Ground-state bootstrap of an anharmonic well in a magnetic field

A spinless particle of unit mass and charge moves in ℝ², with ħ = 1, in a uniform field B = 3 across the plane. H = ½(p − A)² + V, with A = ½B(−y, x) and
  V = 0.5x² + 0.1x⁴ + 2y² + 0.1y⁴ − 0.5x²y.
Bound the ground energy E₀ on both sides.

Bounds, including those on V and trial energies, are rounded outwards (lower ones down, upper ones up). Widths, growth factors and percentages come from the printed numbers, and keep two significant digits.

Expanded,
  H = 0.5p_x² + 0.5p_y² − 1.5xp_y + 1.5yp_x + 0.1x⁴ + 0.1y⁴ − 0.5x²y + 1.625x² + 3.125y².
Means are averaged over the symmetry x → −x with complex conjugation. The equations of motion are
  i[H, x] = p_x + 1.5y
  i[H, y] = p_y − 1.5x
  i[H, p_x] = 1.5p_y − 0.4x³ + xy − 3.25x
  i[H, p_y] = −1.5p_x − 0.4y³ + 0.5x² − 6.25y
and stationarity gives
  O = x: ⟨p_x⟩ + 1.5⟨y⟩ = 0
  O = p_y: −1.5⟨p_x⟩ − 0.4⟨y³⟩ + 0.5⟨x²⟩ − 6.25⟨y⟩ = 0
  O = xy: ⟨xp_y⟩ + ⟨yp_x⟩ − 1.5⟨x²⟩ + 1.5⟨y²⟩ = 0
  O = xp_x: ⟨p_x²⟩ + 1.5⟨xp_y⟩ + 1.5⟨yp_x⟩ − 0.4⟨x⁴⟩ + ⟨x²y⟩ − 3.25⟨x²⟩ = 0
  O = yp_y: ⟨p_y²⟩ − 1.5⟨xp_y⟩ − 1.5⟨yp_x⟩ − 0.4⟨y⁴⟩ + 0.5⟨x²y⟩ − 6.25⟨y²⟩ = 0
No operator lowers the ground energy, so ⟨O†[H, O]⟩ ≥ 0:
  O = x − iy: −⟨xp_y⟩ + ⟨yp_x⟩ + 1.5⟨x²⟩ + 1.5⟨y²⟩ + 1 ≥ 0
  O = p_x + ip_y: −1.5⟨p_x²⟩ − 1.5⟨p_y²⟩ + 0.4⟨x³p_y⟩ − 0.4⟨y³p_x⟩ + 0.5⟨x²p_x⟩ − ⟨xyp_y⟩ + 3.25⟨xp_y⟩ − 6.25⟨yp_x⟩ + 0.6⟨x²⟩ + 0.6⟨y²⟩ − 0.5⟨y⟩ + 4.75 ≥ 0
  O = p_x − ip_y: 1.5⟨p_x²⟩ + 1.5⟨p_y²⟩ − 0.4⟨x³p_y⟩ + 0.4⟨y³p_x⟩ − 0.5⟨x²p_x⟩ + ⟨xyp_y⟩ − 3.25⟨xp_y⟩ + 6.25⟨yp_x⟩ + 0.6⟨x²⟩ + 0.6⟨y²⟩ − 0.5⟨y⟩ + 4.75 ≥ 0
  O = p_x − ix: −⟨p_x²⟩ + 1.5⟨xp_y⟩ − 1.5⟨yp_x⟩ − 0.4⟨x⁴⟩ + ⟨x²y⟩ − 2.65⟨x²⟩ − 0.5⟨y⟩ + 2.125 ≥ 0
  O = p_y − iy: −⟨p_y²⟩ + 1.5⟨xp_y⟩ − 1.5⟨yp_x⟩ − 0.4⟨y⁴⟩ + 0.5⟨x²y⟩ − 5.65⟨y²⟩ + 3.625 ≥ 0
Products of x and p are Weyl-ordered.

The lowest Landau level and V ≥ −0.001, which a sum of squares proves, give E₀ ≥ 1.499. With mixed moments, H equals 2.12 + v†Gv, where the positive pivots of G's Gaussian elimination show that it is a sum of squares:
  v = (ip_y, p_x, y², x², y, ix, 1), G = [0.5, 0.35, 0.0029, −0.0884, 1.24, −0.75, 0.0005; 0.35, 0.5, 0, 0, 0.75, −0.898, 0; 0.0029, 0, 0.1, 0, 0, −0.001, −0.0179; −0.0884, 0, 0, 0.1, −0.25, 0.042, −0.024; 1.24, 0.75, 0, −0.25, 3.1608, −1.69, 0.0029; −0.75, −0.898, −0.001, 0.042, −1.69, 1.673, −0.0002; 0.0005, 0, −0.0179, −0.024, 0.0029, −0.0002, 0.018], pivots ≈ 0.50, 0.26, 0.10, 0.069, 0.030, 0.0022, 0.0067
So E₀ ≥ 2.12.

By themselves, squares O†O with O above weight 2 add nothing, since their leading terms can't cancel. They count in the rows that impose both ⟨O†O⟩ ≥ 0 and ⟨O†[H, O]⟩ ≥ 0. The weights are 1 for x and y and 2 for each momentum. The table has the least and greatest ⟨H⟩ that the constraints allow, for all O up to a weight, from exactly checked semidefinite duals. The width between them is relative to E₀ − min V ≈ 2.16.

constraints | free moments | lower | upper | width | seconds
squares only | 16 | 2.132 | none | — | 0.02
both, weight 2 | 13 | 2.132 | 2.199 | 0.031 | 0.03
both, weight 3 | 27 | 2.157684 | 2.15807 | 1.8×10⁻⁴ | 0.08
both, weight 4 | 43 | 2.15770620 | 2.15770665 | 2.1×10⁻⁷ | 0.5

A trial state with 46 oscillator states a mode gives E₀ ≤ 2.15770623. With constraints left out at weight 3, each bound's distance from the opposite end of the best interval, [2.15770620, 2.15770623], grows by the factor in brackets:

restriction | lower | upper
momenta appear in no product | 2.15693 (×35) | 2.188 (×83)
no O above weight 2 mixes variables | 2.157638 (×3.1) | 2.1589 (×3.3)
⟨O†[H, O]⟩ ≥ 0 only to weight 2, stationarity kept | 2.132 (×1200) | 2.199 (×110)
⟨O†O⟩ only to weight 2 | 2.138 (×890) | 2.191 (×92)

With ⟨H⟩ at most the trial state's energy, the constraints bound other means, beside uncertified values.

mean of | certified at weight 3 | an optimum with squares only
L = xp_y − yp_x | [0.06576, 0.06603] | 0.081
x² + y² | [0.50021, 0.50042] | 0.52
y | [0.03812, 0.03816] | 0.041
x² − y² | [0.14047, 0.14074] | 0.16
(x² + y²)² | [0.5161, 0.5173] | 0.27

The trial states (x + iy)ᵐ exp(−(x² + y²)/4v) have energies
  m = 0: 0.25/v + 4.75v + 0.6v² ≤ 2.211 at v = 0.22
  m = 1: 0.5/v − 1.5 + 9.5v + 1.8v² ≤ 2.950 at v = 0.22
At B = 0, weight 3 and a trial state put the ground energy in [1.567635, 1.567725], so the diamagnetic shift is in [0.5899812, 0.5900713]. Keeping the zero-field state adds B²⟨x² + y²⟩/8 ≈ 0.754, which is 28% above the shift's upper bound. In other fields, at weight 3:

B | E₀ | ⟨xp_y − yp_x⟩
1.5 | [1.73276, 1.73365] | [0.0382, 0.0394]
4.5 | [2.72716, 2.72733] | [0.0819, 0.0828]
6 | [3.369283, 3.369362] | [0.0920, 0.0927]